Density-matrix conditions for a seven-site cluster with 11 bonds in the extended Hubbard model

The seven sites have one orbital each, and the 11 bonds are 1–2–3–4–5, 1–4, 2–6, 2–7, 3–5, 3–6, 4–6 and 4–7. The Hamiltonian is H = −t Σ hᵢⱼ + U Σ nᵢ↑nᵢ↓ + V Σ (nᵢ − 1)(nⱼ − 1), where hᵢⱼ = Σσ (c†ᵢσ cⱼσ + h.c.) hops along a bond. Here t = 1, U = 2 and V = 1 on the bonds, so energies are in units of t.

We bound E₀, the lowest energy of this finite lattice model with seven electrons and any spin, by minimizing ⟨H⟩ under conditions that every two-electron density matrix obeys. The dual solutions are verified in interval arithmetic.

Bounds are rounded outwards (lower ones down, upper ones up). Gaps, gains and their percentages come from the printed numbers.

The one-electron levels are −3.407, −0.853, −0.368, 0, 0.467, 1.508 and 2.653, so seven free electrons leave an open shell, with one in the orbital at 0. The best determinant found gives E₀ ≤ −7.272 and a Lanczos vector of spin 1/2 over 1225 determinants gives E₀ ≤ −7.496, a correlation energy of 0.224.

Averaged over spin rotations and the symmetry (1↔7), the one- and two-electron density matrices have 437 distinct entries, which fix ⟨H⟩ and are tied by ⟨Σnᵢ⟩ = 7 and ⟨c†c(Σnᵢ − 7)⟩ = 0. Condition D asks for ⟨A†A⟩ ≥ 0 for every combination A of products cc, which gives blocks of 28 singlet and 21 triplet pairs. Alone, it lets all 21 electron pairs take the ground state of two electrons with the one-body terms divided by 6, after the products of charges are expanded. That energy is at least −1.8296 for a singlet and −1.7306 for a triplet, so E₀ ≥ 11 + 21×(−1.8296) = −27.4216. This puts 5.07 electrons in one orbital.

Q does the same for c†c†, and G for c†c less a constant, with 49 charge and 49 spin operators. T1 and T2 ask for ⟨A†A + AA†⟩ ≥ 0 with A made of ccc or of c†cc, in which three-electron terms cancel; T2 has 343 spin-½ and 147 spin-3/2 operators. Symmetry splits the blocks further.

conditions | largest block | seconds | E₀ ≥ | gap/correlation energy
DQ | 22 | 0.1 | −11.433 | 1758%
DG | 37 | 0.2 | −7.673 | 79%
DQG | 37 | 0.3 | −7.636 | 63%
DQG + T1 | 76 | 0.7 | −7.563 | 30%
DQG + T2 terms within a bond | 60 | 0.4 | −7.636 | 63%
DQG + T2 terms on any two sites | 99 | 0.6 | −7.626 | 58%
DQG + T1 + T2 | 234 | 5.8 | −7.529 | 15%
DQG at Sᶻ = ½, without the spin average | 73 | 2.1 | −7.578 | 37%

The optima found violate the missing conditions by these lowest eigenvalues, for A with a unit vector of coefficients over distinct products of spin orbitals.

optimum | Q (singlet, triplet) | G (charge, spin) | T1 (spin ½, 3/2) | T2 (spin ½, 3/2)
D | −2.4, −2.4 | −7.1, −13 | −2.4, −2.4 | −13, −13
DQ | imposed | −2.0, −1.3 | −0.50, −0.50 | −2.1, −1.3
DG | −0.10, −0.0043 | imposed | −0.11, −0.020 | −0.16, −0.025
DQG | imposed | imposed | −0.020, −0.011 | −0.027, −0.021
DQG + T1 | imposed | imposed | imposed | −0.0093, −0.010

A most violated T2 operator at the DQG optimum has 21%, 62% and 17% of its weight on one, two and three sites. Of the 0.107 that T1 and T2 gain together, T1 alone brings 68% and T2 within bonds 0%. Taking one block out of DQG lowers its unrounded bound by 1.775 for G's charge block, 0.183 for G's spin block, 0.031 for Q's singlets, 0.009 for Q's triplets, 0.008 for D's singlets and 0.008 for D's triplets. Some of the uncertified optimal moments compare with the symmetry-averaged trial state's as follows.

moment | DQ | DQG | all five | trial state
⟨n₁⟩ | 0.998 | 1.138 | 1.153 | 1.161
⟨n₂⟩ | 1.000 | 0.901 | 0.882 | 0.871
⟨n₃⟩ | 1.004 | 0.891 | 0.889 | 0.891
⟨n₄⟩ | 0.998 | 0.869 | 0.847 | 0.839
⟨n₅⟩ | 1.000 | 1.055 | 1.062 | 1.062
⟨n₁↑n₁↓⟩ | 0.065 | 0.210 | 0.230 | 0.238
⟨n₂↑n₂↓⟩ | 0.074 | 0.189 | 0.173 | 0.169
⟨n₃↑n₃↓⟩ | 0.022 | 0.153 | 0.169 | 0.176
⟨n₄↑n₄↓⟩ | 0.080 | 0.187 | 0.167 | 0.166
⟨n₅↑n₅↓⟩ | 0.016 | 0.219 | 0.234 | 0.239
⟨h₁₂⟩ | 0.406 | 0.763 | 0.778 | 0.780
⟨h₁₄⟩ | 0.432 | 0.859 | 0.863 | 0.871
⟨h₂₃⟩ | 0.103 | 0.381 | 0.370 | 0.362
⟨h₂₆⟩ | 0.137 | 1.198 | 1.214 | 1.238
⟨h₃₄⟩ | 0.111 | 0.541 | 0.553 | 0.553
⟨S₁·S₂⟩ | −0.081 | −0.084 | −0.085 | −0.082
⟨S₁·S₄⟩ | −0.088 | −0.102 | −0.105 | −0.103
⟨S₂·S₃⟩ | −0.008 | 0.011 | 0.009 | 0.009
⟨S₂·S₆⟩ | −0.015 | −0.168 | −0.173 | −0.172
natural occupation 3 | 1.000 | 1.914 | 1.931 | 1.959
natural occupation 4 | 1.000 | 0.980 | 0.998 | 1.000
natural occupation 5 | 1.000 | 0.105 | 0.069 | 0.036

As the electron number N varies, the first three rungs give these lower bounds.

N | best determinant | trial spin | E₀ ≤ | DQ | DG | DQG | last gap/correlation energy
3 | −5.7658 | 1/2 | −5.8096 | −5.881 | −5.8235 | −5.8196 | 23%
4 | −8.0572 | 0 | −8.1008 | −8.270 | −8.1091 | −8.1082 | 17%
5 | −8.463 | 1/2 | −8.552 | −9.849 | −8.607 | −8.605 | 60%
6 | −8.124 | 0 | −8.380 | −11.048 | −8.456 | −8.451 | 28%
7 | −7.272 | 1/2 | −7.496 | −11.433 | −7.673 | −7.636 | 63%
8 | −6.356 | 0 | −6.486 | −8.906 | −6.565 | −6.534 | 37%
9 | −4.341 | 1/2 | −4.426 | −5.597 | −4.528 | −4.472 | 54%